Ising diamond chain, with J₁, J₂, J₃, J₄, J₅ and h

Each cell of an infinite diamond chain has spins a, b and c, each ±1. A prime marks a spin of the previous cell. The energy is the sum over cells of w = J₁bc + J₂(ab + ac′) + J₃(ac + ab′) + J₄(bb′ + cc′) + J₅(bc′ + cb′) − h(a + b + c). Bound the least energy per cell, E₀, over all sequences, for (J₁, J₂, J₃, J₄, J₅, h) = (2, −9, 8, −1, 7, 10), (2, 3, 2, 2, 1, 2) and (1, 3, −1, 1, 1, 6).

A sequence is a walk v → v′ on 8 states, the last cell, and w(x) is the cost of appending x. For any function u, u(v′) − u(v) telescopes, so E₀ ≥ min [w + u(v′) − u(v)] over all steps. Any cycle's mean cost is an upper bound, and the best u reaches the minimum mean cycle.

For (2, −9, 8, −1, 7, 10), no step is cheaper than appending +++ to +−+, so E₀ ≥ 2 − 18 − 30 = −46. Howard's policy iteration chooses one step p from each state, at first the cheapest. It keeps the best cycle, reroutes the states that miss it, and solves u(v) = w − (cycle mean) + u(v′) along p. The next round takes the steps of least w + u(v′). The table gives each round's p, after rerouting, and its u.

v | w(+++) | w(++−) | w(+−+) | w(+−−) | w(−++) | w(−+−) | w(−−+) | w(−−−) | p₁ | u₁ | p₂ | u₂
+++ | −18 | −30 | 4 | 0 | 6 | 26 | −8 | 20 | ++− | −2 | ++− | 0
++− | −12 | −28 | 38 | 30 | −24 | −8 | −10 | 14 | ++− | 0 | −−+ | 4/3
+−+ | −46 | −30 | −28 | −4 | 10 | 58 | −8 | 48 | +++ | −20 | +++ | −52/3
+−− | −40 | −28 | 6 | 26 | −20 | 24 | −10 | 42 | +++ | −14 | +++ | −34/3
−++ | −18 | −30 | 4 | 0 | 6 | 26 | −8 | 20 | ++− | −2 | ++− | 0
−+− | −12 | −28 | 38 | 30 | −24 | −8 | −10 | 14 | ++− | 0 | −−+ | 4/3
−−+ | −46 | −30 | −28 | −4 | 10 | 58 | −8 | 48 | +++ | −20 | +++ | −52/3
−−− | −40 | −28 | 6 | 26 | −20 | 24 | −10 | 42 | +++ | −14 | +++ | −34/3

Gaps are relative to the full range of the energy per cell, from the minimum to the maximum mean cycle, 230/3.
Round 1: repeating (++−) gives E₀ ≤ −28. A worst step, ++− → −−+, gives E₀ ≥ −10 − 20 = −30, a gap of 2.6%.
Round 2: repeating (++− −−+ +++) gives E₀ ≤ −86/3. Take u = u₂. Then no excess Δ = w + u(v′) − u(v) + 86/3 is negative:

v | u | Δ(+++) | Δ(++−) | Δ(+−+) | Δ(+−−) | Δ(−++) | Δ(−+−) | Δ(−−+) | Δ(−−−)
+++ | 0 | 32/3 | 0 | 46/3 | 52/3 | 104/3 | 56 | 10/3 | 112/3
++− | 4/3 | 46/3 | 2/3 | 48 | 46 | 10/3 | 62/3 | 0 | 30
+−+ | −52/3 | 0 | 52/3 | 2/3 | 92/3 | 56 | 316/3 | 62/3 | 248/3
+−− | −34/3 | 0 | 40/3 | 86/3 | 164/3 | 20 | 196/3 | 38/3 | 212/3
−++ | 0 | 32/3 | 0 | 46/3 | 52/3 | 104/3 | 56 | 10/3 | 112/3
−+− | 4/3 | 46/3 | 2/3 | 48 | 46 | 10/3 | 62/3 | 0 | 30
−−+ | −52/3 | 0 | 52/3 | 2/3 | 92/3 | 56 | 316/3 | 62/3 | 248/3
−−− | −34/3 | 0 | 40/3 | 86/3 | 164/3 | 20 | 196/3 | 38/3 | 212/3

Δ vanishes along −−+ → +++ → ++− → −−+, which repeats (+++ ++− −−+), so E₀ = (6J₂ + 2J₅ − J₁ − 2J₃ − 2J₄ − 3h)/3 = −86/3. No other cycle ties. A cheapest fault, …(+++ ++− −−+) +++ ++− ++− −−+ (+++ ++− −−+)…, pays 2/3 on ++− → ++−. Now vary J₃ alone. As E₀ is concave, certificates at the crossings and limits (not shown) prove the whole table.

a ground state | E₀ | range
(+++) | 2J₃ − 34 | J₃ ≤ 3
(++−) | −28 | 3 ≤ J₃ ≤ 7
(+++ ++− −−+) | (−70 − 2J₃)/3 | 7 ≤ J₃ ≤ 13
(+++ −−+) | −19 − J₃ | 13 ≤ J₃ ≤ 43/3
(++− −++ −−+) | (−14 − 6J₃)/3 | J₃ ≥ 43/3

For (2, 3, 2, 2, 1, 2), no step is cheaper than appending +++ to +−−, so E₀ ≥ 2 − 4 − 2 − 6 = −10.

v | w(+++) | w(++−) | w(+−+) | w(+−−) | w(−++) | w(−+−) | w(−−+) | w(−−−) | p₁ | u₁
+++ | 12 | 2 | 0 | −2 | −4 | −6 | −4 | 2 | −+− | −2/3
++− | 0 | −2 | −8 | −2 | −4 | 2 | 0 | 14 | +−+ | −4/3
+−+ | 2 | −4 | −2 | 0 | −6 | −4 | 2 | 12 | −++ | 0
+−− | −10 | −8 | −10 | 0 | −6 | 4 | 6 | 24 | +++ | −4
−++ | 12 | 2 | 0 | −2 | −4 | −6 | −4 | 2 | −+− | −2/3
−+− | 0 | −2 | −8 | −2 | −4 | 2 | 0 | 14 | +−+ | −4/3
−−+ | 2 | −4 | −2 | 0 | −6 | −4 | 2 | 12 | −++ | 0
−−− | −10 | −8 | −10 | 0 | −6 | 4 | 6 | 24 | +++ | −4

Round 1: repeating (−++ −+− +−+) gives E₀ ≤ −20/3. Take u = u₁. Then no excess Δ = w + u(v′) − u(v) + 20/3 is negative:

v | u | Δ(+++) | Δ(++−) | Δ(+−+) | Δ(+−−) | Δ(−++) | Δ(−+−) | Δ(−−+) | Δ(−−−)
+++ | −2/3 | 56/3 | 8 | 22/3 | 4/3 | 8/3 | 0 | 10/3 | 16/3
++− | −4/3 | 22/3 | 14/3 | 0 | 2 | 10/3 | 26/3 | 8 | 18
+−+ | 0 | 8 | 4/3 | 14/3 | 8/3 | 0 | 4/3 | 26/3 | 44/3
+−− | −4 | 0 | 4/3 | 2/3 | 20/3 | 4 | 40/3 | 50/3 | 92/3
−++ | −2/3 | 56/3 | 8 | 22/3 | 4/3 | 8/3 | 0 | 10/3 | 16/3
−+− | −4/3 | 22/3 | 14/3 | 0 | 2 | 10/3 | 26/3 | 8 | 18
−−+ | 0 | 8 | 4/3 | 14/3 | 8/3 | 0 | 4/3 | 26/3 | 44/3
−−− | −4 | 0 | 4/3 | 2/3 | 20/3 | 4 | 40/3 | 50/3 | 92/3

Δ vanishes along −+− → +−+ → −++ → −+−, which repeats (+−+ −++ −+−), so E₀ = (2J₃ + 2J₅ − J₁ − 6J₂ − 2J₄ − h)/3 = −20/3. No other cycle ties. A cheapest fault, …(+−+ −++ −+−) +−+ −+− (+−+ −++ −+−)…, pays 4/3 on +−+ → −+−. Now vary h ≥ 0 alone.

a ground state | E₀ | range
(+−+ −++ −+−) | (−18 − h)/3 | 0 ≤ h ≤ 3
(+++ +−−) | −4 − h | 3 ≤ h ≤ 9
(+++ ++−) | 5 − 2h | 9 ≤ h ≤ 13
(+++) | 18 − 3h | h ≥ 13

For (1, 3, −1, 1, 1, 6), no step is cheaper than appending +++ to +−−, so E₀ ≥ 1 − 2 − 2 − 18 = −21.

v | w(+++) | w(++−) | w(+−+) | w(+−−) | w(−++) | w(−+−) | w(−−+) | w(−−−) | p₁ | u₁ | p₂ | u₂ | p₃ | u₃
+++ | −9 | −1 | −9 | 3 | −5 | −1 | 7 | 15 | +++ | 0 | ++− | 0 | +−+ | 0
++− | −19 | −7 | −15 | 1 | −3 | 5 | 13 | 25 | +++ | −10 | +++ | −9 | +++ | −26/3
+−+ | −11 | 1 | −7 | 9 | −11 | −3 | 5 | 17 | +++ | −2 | −+− | −2 | −+− | −4/3
+−− | −21 | −5 | −13 | 7 | −9 | 3 | 11 | 27 | +++ | −12 | +++ | −11 | +++ | −32/3
−++ | −9 | −1 | −9 | 3 | −5 | −1 | 7 | 15 | +++ | 0 | ++− | 0 | +−+ | 0
−+− | −19 | −7 | −15 | 1 | −3 | 5 | 13 | 25 | +++ | −10 | +++ | −9 | +++ | −26/3
−−+ | −11 | 1 | −7 | 9 | −11 | −3 | 5 | 17 | +++ | −2 | −+− | −2 | −+− | −4/3
−−− | −21 | −5 | −13 | 7 | −9 | 3 | 11 | 27 | +++ | −12 | +++ | −11 | +++ | −32/3

Gaps are relative to the full range, 112/3.
Round 1: repeating (+++) gives E₀ ≤ −9. A worst step, +++ → ++−, gives E₀ ≥ −1 − 10 = −11, a gap of 5.4%.
Round 2: repeating (++− +++) gives E₀ ≤ −10. A worst step, +++ → +−+, gives E₀ ≥ −9 − 2 = −11, a gap of 2.7%.
Round 3: repeating (+−+ −+− +++) gives E₀ ≤ −31/3. Take u = u₃. Then no excess Δ = w + u(v′) − u(v) + 31/3 is negative:

v | u | Δ(+++) | Δ(++−) | Δ(+−+) | Δ(+−−) | Δ(−++) | Δ(−+−) | Δ(−−+) | Δ(−−−)
+++ | 0 | 4/3 | 2/3 | 0 | 8/3 | 16/3 | 2/3 | 16 | 44/3
++− | −26/3 | 0 | 10/3 | 8/3 | 28/3 | 16 | 46/3 | 92/3 | 100/3
+−+ | −4/3 | 2/3 | 4 | 10/3 | 10 | 2/3 | 0 | 46/3 | 18
+−− | −32/3 | 0 | 22/3 | 20/3 | 52/3 | 12 | 46/3 | 92/3 | 112/3
−++ | 0 | 4/3 | 2/3 | 0 | 8/3 | 16/3 | 2/3 | 16 | 44/3
−+− | −26/3 | 0 | 10/3 | 8/3 | 28/3 | 16 | 46/3 | 92/3 | 100/3
−−+ | −4/3 | 2/3 | 4 | 10/3 | 10 | 2/3 | 0 | 46/3 | 18
−−− | −32/3 | 0 | 22/3 | 20/3 | 52/3 | 12 | 46/3 | 92/3 | 112/3

Δ vanishes along −+− → +++ → +−+ → −+−, which repeats (+++ +−+ −+−), so E₀ = (6J₃ + 2J₅ − J₁ − 2J₂ − 2J₄ − 3h)/3 = −31/3. No other cycle ties. A cheapest fault, …(+++ +−+ −+−) +++ −+− (+++ +−+ −+−)…, pays 2/3 on +++ → −+−. Now vary h ≥ 0 alone.

a ground state | E₀ | range
(+−+ −+−) | −9 | 0 ≤ h ≤ 14/3
(+++ +−+ −+−) | (−13 − 3h)/3 | 14/3 ≤ h ≤ 19/3
(+++ ++−) | 2 − 2h | 19/3 ≤ h ≤ 7
(+++) | 9 − 3h | h ≥ 7